An exciton in one subband of a thick well in a magnetic field

The attraction v is the mean of 1/√(r² + z²) over a Gaussian separation z with standard deviation w = 2. In excitonic units the relative motion in the continuum plane has H = −½∇² + V, with V = −v + 0.125r² for equal masses and zero pseudomomentum in a field B = 1. Enclose E, the second level with angular momentum m = 0.

Bounds are rounded outwards (lower ones down, upper ones up), and coefficients so as to lower each tangent and raise the parabola. Gaps and percentages come from the printed numbers.

Near 0, v ≈ 0.3989 ln(4.239/r), and far out v ≈ 1/r − 2/r³. Since V ≥ −1/r, the Coulomb level with one node, n = 3/2, gives E ≥ −1²/(2·1.5²) = −2/9. V is convex in 1/r, so it lies above its tangent at r = 1.6, 0.8055 − 1.514/r. Hence E ≥ 0.8055 − 1.514²/(2·1.5²) ≥ 0.2961. V is concave in r², so it lies below the parabola −0.4895 + 0.1502r² that touches at r = 2.3. Its frequency is ω = √0.3004, so E ≤ −0.4895 + 3ω ≤ 1.1548.

Some values, each from the unrounded v:
r | r·v | V | tangent | parabola
0.06 | 0.102 | −1.70 | −24.4 | −0.489
0.2 | 0.244 | −1.22 | −6.76 | −0.483
0.5 | 0.433 | −0.835 | −2.22 | −0.452
1 | 0.614 | −0.489 | −0.709 | −0.339
2 | 0.790 | 0.105 | 0.0485 | 0.111
3 | 0.870 | 0.835 | 0.301 | 0.862
5 | 0.938 | 2.94 | 0.503 | 3.27
10 | 0.982 | 12.4 | 0.654 | 14.5

Temple's E ≥ ⟨H⟩ − variance/(ρ − ⟨H⟩) needs a floor ρ under all but two levels of m = 0. The tangent at r = 2.1, with n = 5/2, gives 1.549 − 2.897²/(2·2.5²) ≥ 0.877, which is below E. Counting nodes in a staircase below V gives ρ = 2.07.

Lehmann's and Ritz's bounds from (1 + αr)exp(−αr), with a geometric sequence of α chosen afresh in each row. The moments (uncertified) are Ritz's, and the variance is that of the mixture with the highest Temple bound. Gaps are relative to the last ⟨v⟩.
functions | first α | ratio | ⟨r⟩ | ⟨v⟩ | variance | lower | upper | gap/⟨v⟩ | seconds, given the α
2 | 1.2 | 1.2 | 2.31 | 0.472 | 0.41 | 0.71 | 1.19 | 1.0 | 0.06
3 | 1.4 | 1.3 | 2.22 | 0.461 | 0.13 | 0.95 | 1.09 | 0.30 | 0.05
4 | 1 | 1.3 | 2.12 | 0.470 | 0.084 | 0.984 | 1.057 | 0.16 | 0.05
6 | 1 | 1.2 | 2.12 | 0.466 | 0.013 | 1.0303 | 1.0393 | 0.019 | 0.08
9 | 1 | 1.2 | 2.11 | 0.466 | 0.0012 | 1.03643 | 1.03711 | 0.0015 | 0.1
13 | 0.7 | 1.2 | 2.11 | 0.465 | 5.5e-5 | 1.036986 | 1.037031 | 9.7e-5 | 0.3
18 | 0.5 | 1.2 | 2.11 | 0.465 | 1.1e-5 | 1.0370182 | 1.0370279 | 2.1e-5 | 0.2

So 1.0370182 ≤ E ≤ 1.0370279. Half of the variance comes from r < 2.3 with two functions, and from r < 1.1 with 18. Relative to ⟨v⟩, the earlier lower bounds fall short of the best upper one by 271% (Coulomb) and 159% (tangent).

Some low levels:
m, level | tangent | parabola | lower | upper
0, 1 | −0.4254 | −0.024 | −0.14026 | −0.14024
1, 1 | 0.2961 | 0.5955 | 0.54560 | 0.54561
0, 2 | 0.2961 | 1.1548 | 1.03701 | 1.03703
2, 1 | 0.877 | 1.1548 | 1.12449 | 1.12452
1, 2 | 0.877 | 1.694 | 1.61383 | 1.61401
0, 3 | 0.877 | 2.221 | 2.10405 | 2.10506
So 2p lies at least 0.491 below 2s.